The vorticity at which a superconducting disc nucleates in a non-uniform field

The linearized Ginzburg–Landau operator H = (−i∇ − A)² acts on the continuum disc r < 1, with ∂ψ/∂r = 0 at r = 1. The field is B = −4 + 8r², so A_φ = −2r + 2r³. Which angular factor e^(imφ) has the lowest level E, and what is E?

Bounds are rounded outwards (lower ones down, upper ones up). Gaps come from the printed numbers.

The enclosed flux is Φ = −2r² + 2r⁴ quanta, and sector m has the potential (m − Φ)²/r². Since −0.5 ≤ Φ ≤ 0, any m < −1 or m > 0 has a higher potential everywhere than the nearer of those two, and can't be lowest. Put x = r² and write the radial function as r^|m| f(x). For f > 0 obeying the boundary conditions, a sector's lowest level lies within the range of Hf/f (Barta). When its numerator and denominator are expanded in x^j(1 − x)^(n − j), with n the larger degree, Hf/f is a weighted mean of the ratios of their coefficients. Numerical solutions suggest separating the sectors at 1.4.

m = 0: Hf = −4x f″ − 4f′ + (4x − 8x² + 4x³)f, with f′(1) = 0.
  f = 1, f′ = 0,
  Hf/f = 4x − 8x² + 4x³.
The ratios are 0/1 ≈ 0.00, 4/3 ≈ 1.33, 0/3 ≈ 0.00, 0/1 ≈ 0.00, all below 1.4.

m = −1: Hf = −4x f″ − 8f′ − (4 − 8x + 8x² − 4x³)f, with f′(1) = −½f(1).
  f = 11 − 8x + 4x² − x³, f′ = −8 + 8x − 3x²,
  Hf/f = (20 + 24x − 120x² + 144x³ − 72x⁴ + 24x⁵ − 4x⁶)/(11 − 8x + 4x² − x³).
The ratios are 20/11 ≈ 1.82, 144/58 ≈ 2.48, 300/129 ≈ 2.33, 304/155 ≈ 1.96, 180/106 ≈ 1.70, 72/39 ≈ 1.85, 16/6 ≈ 2.67, all above 1.4.

So the ground state has m = 0. Polynomials fitted to flatten Hf/f about the numerical energies, checked exactly, for it and for m = −1, which lies about 1.79 higher:
degree | E ≥ | E ≤ | m = −1 level ≥ | ≤ | E's gap/splitting | seconds
3 | 0.20 | 0.46 | 1.87 | 2.35 | 0.15 | 0.008
4 | 0.3316 | 0.3331 | 2.086 | 2.155 | 8.4e-4 | 0.009
6 | 0.33209 | 0.33265 | 2.1211 | 2.1223 | 3.1e-4 | 0.01
8 | 0.3323723 | 0.3323734 | 2.121714 | 2.121729 | 6.1e-7 | 0.02

The candidate sectors' lowest levels are about 2.122 (m = −1) and 0.332 (m = 0).

The lowest sector as B is scaled:
factor | m | lower | upper
0.3 | 0 | 0.0299 | 0.0300
0.55 | 0 | 0.1007 | 0.1008
0.85 | 0 | 0.2403 | 0.2404
1 | 0 | 0.3323 | 0.3324
1.1 | 0 | 0.4019 | 0.4020